Entropy of a four-colour vertex model on the square lattice

Each edge of the infinite square lattice has one of the colours a, b, c, d. Counting the distinct colours on its four edges, a vertex has Boltzmann weight 1 with two colours; and is otherwise forbidden. Bound κ = lim Z^(1/N), where Z sums these weights on a rectangle of N vertices, with the outgoing edges free. The entropy per vertex is ln κ.

Bounds are rounded outwards (lower ones down, upper ones up). Gaps and percentages come from the printed numbers.

Let λₙ and μₙ be the growth factors of Z per row on an open strip and on a cylinder, with rows of n vertices. Building Z column by column instead uses a matrix S that is symmetric, because the weights are mirror symmetric. Rayleigh's principle for S, with half of a strip as trial vector, gives κ^(n−m) ≥ λₙ/λₘ for even m < n, and tr Sⁿ gives κⁿ ≤ μₙ for even n (Calkin–Wilf).

Each growth factor is the top eigenvalue of a transfer matrix T, in which a row stands for the n edges that lead to the next. Rows equivalent under spatial symmetry or any permutation of the states form one class. Entry (i, j) sums the weights of all rows of class j that can follow one of class i. Rows that are forbidden, or that nothing can follow, are left out.

With no vertices a row is one free edge, so λ₀ = 4.
Strip of 1, on a alone: λ₁ = 21.
Strip of 2, on aa, ab: T = [45 84; 28 76], so λ₂ = (121 + √10369)/2 ≈ 111.41.
Cylinder of 2, joined both ways round, on aa, ab: T = [21 24; 8 20], so μ₂ = (41 + √769)/2 ≈ 34.365.
Strip of 3, on aaa, aab, aba, abc: T = [96 348 135 192; 58 276 112 200; 45 224 125 152; 32 200 76 188] maps (39, 32, 27, 24) to (23133, 18918, 15946, 14212), so 15946/27 ≤ λ₃ ≤ 23133/39. Numerically, λ₃ ≈ 591.57.
Cylinder of 3, on aaa, aab, abc: T = [36 153 42; 17 109 44; 7 66 35] has the characteristic factor x³ − 180x² + 3200x − 3963, so μ₃ ≈ 160.18.
Cylinder of 4, on aaaa, aaab, aabb, aabc, abab, abac, abcd: T = [81 408 216 384 60 132 48; 34 267 122 304 57 148 38; 36 244 148 344 48 152 44; 16 152 86 285 31 106 48; 20 228 96 248 64 144 8; 11 148 76 212 36 111 34; 8 76 44 192 4 68 56] maps (35, 24, 25, 17, 20, 15, 10) to (28215, 19556, 20344, 13893, 16308, 12166, 8128), so 28215/35 ≤ μ₄ ≤ 13893/17. Numerically, μ₄ ≈ 814.47.

Each eigenvalue lies between a Rayleigh quotient and the largest ratio (Tv)ᵢ/vᵢ of a positive vector (Collatz–Wielandt), and what follows uses those enclosures unrounded, or the exact values. The table takes the best m, and gives the least gap so far in ln κ over the entropy, Δ ≈ 1.67 per vertex. The time at n = 5 includes finding μ₅.
n | m | κ ≥ | κ ≤ | gap/Δ | time
1 | 0 | 5.2500 | – | – | <0.01 s
2 | 0 | 5.2776 | 5.8623 | 6.3% | <0.01 s
3 | 2 | 5.3096 | – | 5.9% | <0.01 s
4 | 2 | 5.3098 | 5.3422 | 0.36% | <0.01 s
5 | 4 | 5.3101 | – | 0.36% | 0.02 s
6 | 4 | 5.3101 | 5.3132 | 0.035% | 0.09 s
7 | 6 | 5.3101 | – | 0.035% | 0.09 s
8 | 6 | 5.31016 | 5.31052 | 0.0041% | 2 s
9 | 8 | 5.31016 | – | 0.0041% | 2 s

Altogether 5.31016 ≤ κ ≤ 5.31052, so 1.669621 ≤ ln κ ≤ 1.669690. Averaging each vertex weight independently, like Pauling, gives κ ≈ 16 × 84/256 = 5.2500, whose logarithm lies 0.68% of Δ below the lower bound.